Barta bounds for the 3dσ level of SiF²²⁺ at R = 1.2

An electron in ℝ³ has H = −½Δ − 14/r_A − 9/r_B in atomic units, with A and B fixed 1.2 apart. With ξ = (r_A+r_B)/1.2 and η = (r_B−r_A)/1.2, 3dσ is f(ξ)g(η), where f has no node and g has 2 nodes. We enclose its energy E without any integral.

Bounds are rounded outwards (lower ones down, upper ones up). Gaps come from the printed bounds.

For E = −(25/18)p², 2r_Ar_B(H−E) acts on fg as the sum of
X = −(ξ²−1)∂² − 2ξ∂ + p²(ξ²−1) − 27.6ξ and Y = −(1−η²)∂² + 2η∂ + p²(1−η²) − 6η.
X's lowest eigenvalue α and Y's third β grow with p and cancel at 3dσ, so α + β ≥ 0 at some p proves E ≥ −(25/18)p². Barta's inequality, applied between the nodes, keeps them within the ranges of Xf/f and Yg/g for trial functions with the right numbers of nodes. These ratios have poles unless Xf and Yg vanish at the nodes.

From below, take p = 4.95, t = (ξ−1)/(ξ+1) in [0,1), and f = (ξ+1)^(1.788) e^(−4.95ξ)h(t). Then Xf/f has the term (9.9×2.788 − 27.6)ξ ≥ 0.0012, and the rest is −19.4892 − 3.1969t − [t(1−t)²h″ + (1 − 18.224t − 2.576t²)h′]/h. Put h = exp(∫v dt) with v = 0.174. That makes the rest
−19.6632 − 0.0562t + 0.5088t² − 0.0303t³,
whose turning and end values are −19.6632 at t = 0, −19.6648 at 0.06 and −19.2409 at 1. Adding the ξ term's 0.0012, α ≥ −19.664.
Put g = (η+0.899)(η−0.885)exp(∫v dη) with v = ℓ + (η+0.899)(η−0.885)(−2.54 + 0.692η), where ℓ ≈ −0.2723 + 4.2874η has the least degree that makes Yg vanish at −0.899 and 0.885. Then Yg/g = 24.5025 − 6η − 24.5025η² − (1−η²)(6.7587 + 7.8831η + 6.9265η² − 16.3107η³ + 11.5250η⁴ − 3.5020η⁵ + 0.4789η⁶) + 2η(1.7486 + 3.7013η − 2.5303η² + 0.692η³) − (−2.5753 − 8.9314η − 14.3104η² + 10.1406η³ − 2.768η⁴), the last bracket coming from differentiating the factor (η+0.899)(η−0.885). That is
20.3191 − 1.4546η − 2.9573η² + 8.9926η³ − 0.4465η⁴ − 12.8087η⁵ + 11.0462η⁶ − 3.5020η⁷ + 0.4789η⁸,
whose turning and end values are 37.2130 at η = −1, 19.6941 at −0.56, 20.4413 at −0.15, 19.6915 at 0.55, 19.7286 at 0.81 and 19.6675 at 1. So β ≥ 19.667, α + β ≥ 0.003, and E ≥ −(25/18)(4.95)² ≥ −34.04. Here and below, coefficients are shown rounded, but each step and value uses the exact ones.

From above, take p = 4.9215, and f = (ξ+1)^(1.804) e^(−4.9215ξ)h(t). Then Xf/f has the term (9.843×2.804 − 27.6)ξ ≤ −0.000228, and the rest is −19.5608 − 3.2544t − [t(1−t)²h″ + (1 − 18.078t − 2.608t²)h′]/h. Put h = exp(∫v dt) with v = 0.1573. That makes the rest
−19.7181 − 0.4355t + 0.4597t² − 0.0247t³,
whose turning and end values are −19.7181 at t = 0, −19.8240 at 0.49 and −19.7186 at 1. Adding the ξ term's −0.000228, α ≤ −19.718.
Put g = (η+0.7287)(η−0.8852)exp(∫v dη) with v = ℓ + (η+0.7287)(η−0.8852)(−1.4924 + 0.3931η), where ℓ ≈ 1.0547 + 2.7292η has the least degree that makes Yg vanish at −0.7287 and 0.8852. Then Yg/g = 24.2212 − 6η − 24.2212η² − (1−η²)(6.7788 + 7.8229η + 2.2496η² − 6.8338η³ + 4.5447η⁴ − 1.2217η⁵ + 0.1545η⁶) + 2η(2.0173 + 2.7092η − 1.5539η² + 0.3931η³) − (−2.1217 − 11.1655η − 9.8116η² + 6.0926η³ − 1.5724η⁴)
= 19.5640 + 1.3773η − 4.4620η² + 5.4562η³ + 0.0636η⁴ − 5.6121η⁵ + 4.3901η⁶ − 1.2217η⁷ + 0.1545η⁸,
whose turning and end values are 19.7106 at η = −1, 16.0303 at −0.75, 19.7128 at 0.31, 19.7072 at 0.54, 19.7114 at 0.80, 19.7092 at 0.96 and 19.7100 at 1. So β ≤ 19.713, α + β ≤ −0.005, and E ≤ −(25/18)(4.9215)² ≤ −33.64.

At p = 4.95, α's floor −19.664 becomes −22.69 without the coefficient 0.174. At p = 4.95, β's floor 19.667 becomes 16.06 with the node −0.899 at −0.949, 16.99 with the node −0.899 at −0.849, 11.57 with the node 0.885 at 0.835, 6.71 with the node 0.885 at 0.935, 15.36 without the coefficient −2.54 and 19.10 without the coefficient 0.692. Without (ξ+1)^(1.788), Xf/f would fall like −17.7ξ and give no bound.

Tuning p, the nodes and the polynomials in the two exponents, of the listed degrees in t and η, gives these bounds on E. It starts from a fit to the finite-difference results below. The slack is how far the floors lie under α and β at the true p.
degrees | lower | upper | gap/(−E) | slack under α, β | time
0, 2 | −41.1 | −30.2 | 32% | 3, 2 | 0.1 s
0, 3 | −38.5 | −33.1 | 16% | 3, 0.2 | 0.2 s
1, 4 | −34.00 | −33.65 | 1.0% | 0.001, 0.1 | 0.2 s
1, 5 | −33.89 | −33.67 | 0.65% | 0.001, 0.08 | 0.2 s
2, 6 | −33.776 | −33.741 | 0.10% | 0.0002, 0.01 | 0.2 s
3, 8 | −33.763 | −33.751 | 0.036% | <10⁻⁶, 0.004 | 0.1 s
4, 10 | −33.7588 | −33.7552 | 0.011% | <10⁻⁶, 0.001 | 0.2 s

Finite differences, uncertified, give E ≈ −33.7570 and α = −β ≈ −19.72, with g vanishing at η ≈ −0.769 and 0.885.